Seven spin-½ electrons on Haldane's sphere at 2l = 5 with V₀ and V₁ repulsion, total spin 3/2

N = 7 spin-½ electrons share the 6 orbitals of one Landau level on a sphere, a finite shell with l = 5/2. That is one flux quantum below the value 2l = N − 1 of the ferromagnetic ν = 1 state. With n_m the number of pairs of angular momentum 2l − m (spin triplets for odd m, singlets otherwise), and Haldane's pseudopotentials V_m as coefficients,
H = n₀ + 0.25 n₁.
Bound the lowest energy E with total spin S = 3/2.

Bounds are rounded outwards (lower ones down, upper ones up), and the certificate's constant down. Gaps come from the printed numbers.

The 6 numbers n_m ≥ 0 sum to 21, of which S(S + 1)/2 + 3N(N − 2)/8 = 15 are triplets. Spread evenly over the pair states they give 5.393, the mean energy of all 84 states with S = S_z = 3/2. The best S = 3/2 vector in 12 occupation states (7 ms) gives E ≤ 4.219. Gaps to the upper bound are given as shares of the 1.174 gained below that mean.

Minimizing ⟨H⟩ over mean n_m, under conditions that every state obeys, bounds E from below. The rank-k density multipole has the square G_k = 7 + 2 Σ R_k(m) n_m ≥ 0, where the 6j symbol in R_k(m) = 6(−1)^m{5/2 5/2 5−m; 5/2 5/2 k} makes it a polynomial in x = (5 − m)(6 − m)/17.5 − 1: R₁ = x, R₂ = (105 x² + 6 x − 35)/64. The spin density gives G′_k = 21 + 2 (Σ_triplet − 3 Σ_singlet) R_k n_m ≥ 0. The five holes form h_m = n_m − (1/6) w_m ≥ 0 pairs in a channel of w_m states, so n₀ ≥ 11/6, n₁ ≥ 9/2, n₂ ≥ 7/6 and so on.
With G₁ alone, the minimum 2.575 has n₁ = 577/56, n₂ = 6 and n₃ = 263/56, where R₁ ≈ 0.143, −0.314, −0.657 and G₁ = 0.
With G₁ and G₂ alone, the minimum 3.496 has n₀ ≈ 0.733, n₁ ≈ 11.05, n₂ ≈ 5.27 and n₅ ≈ 3.95, where R₂ ≈ 0.357, −0.500, −0.414, 1.000 and G₁ = G₂ = 0.
With G₁, …, G₃ alone, the minimum 3.772 has n₀ ≈ 1.39, n₁ ≈ 9.53, n₂ ≈ 4.61, n₃ ≈ 3.10 and n₅ = 64/27, where R₃ ≈ 0.119, −0.452, 0.376, 0.414, −1.000 and G₁ = G₂ = G₃ = 0.
Each row gives the bound, and the multipole that its minimum violates most (relative to its constant term), both from unrounded n_m.
conditions | E ≥ | gap | worst multipole | time
G_k, k ≤ 1 | 2.575 | 140% | G₂ = −7.3 | <1 ms
G_k, k ≤ 2 | 3.496 | 62% | G₃ = −6.8 | <1 ms
G_k, k ≤ 3 | 3.772 | 38% | G′₃ = −1.2 | <1 ms
all G_k, G′_k | 3.780 | 37% | all ≥ 0 | <1 ms
+ holes | 3.995 | 19% | all ≥ 0 | 1 ms

A rounded certificate for the full linear program subtracts
0.219 G₁ + 0.083 G₂ + 0.421 h₀ + 0.071 h₄ + 0.064 (triplets − 15)
from H, leaving the constant −0.34667 and pair energies ≥ 0.20642. So E ≥ 21·0.20642 − 0.34667 ≥ 3.988. The best trial state's excess of 0.231 over that sits, by unrounded values, in G₁ (41%), G₂ (30%) and h₄ (24%), with the other 5% in smaller terms. The unrounded certificate, which isn't printed, proves the stronger 3.995.

For cubic O, O†O + OO† has no three-body part, so it constrains the n_m too. Its positivity for O = a†a†a† (T1: 10 blocks up to 2×2, 20 ms) gives 4.083 (gap 12%). Adding O = a†a†a (T2: 15 blocks up to 6×6, 40 ms) gives 4.085 (gap 11%). In all, 4.085 ≤ E ≤ 4.219, with the lower bound from the run with T2, whose own certificate isn't printed.

The mean n_m at each optimum, and the structure factor from all the unrounded n_m (uncertified):
m | x | spread evenly | linear program | + T1, T2 | best trial
0 | 0.71 | 3.14 | 1.83 | 1.83 | 1.84
1 | 0.14 | 9.00 | 8.65 | 9.01 | 9.50
2 | −0.31 | 2.00 | 3.67 | 3.25 | 2.89
3 | −0.66 | 5.00 | 5.55 | 5.05 | 4.59
4 | −0.89 | 0.86 | 0.50 | 0.92 | 1.27
5 | −1.00 | 1.00 | 0.81 | 0.94 | 0.91
G_k/7 for k = 1, …, 5, linear program: 0, 0, 0.72, 0.49, 0.37.
+ T1, T2: 0.00, 0.10, 0.49, 0.51, 0.45.
Best trial: 0.06, 0.12, 0.31, 0.49, 0.56.

The same conditions, spin by spin:
S | E ≥ | E ≤
1/2 | 4.083 | 4.127
3/2 | 4.085 | 4.219
5/2 | 4.295 | 4.459
The ground state must have S = 1/2 or 3/2. A Zeeman term −B S_z forces S = 5/2 when B > 0.374, and can't when 0 ≤ B < 0.084.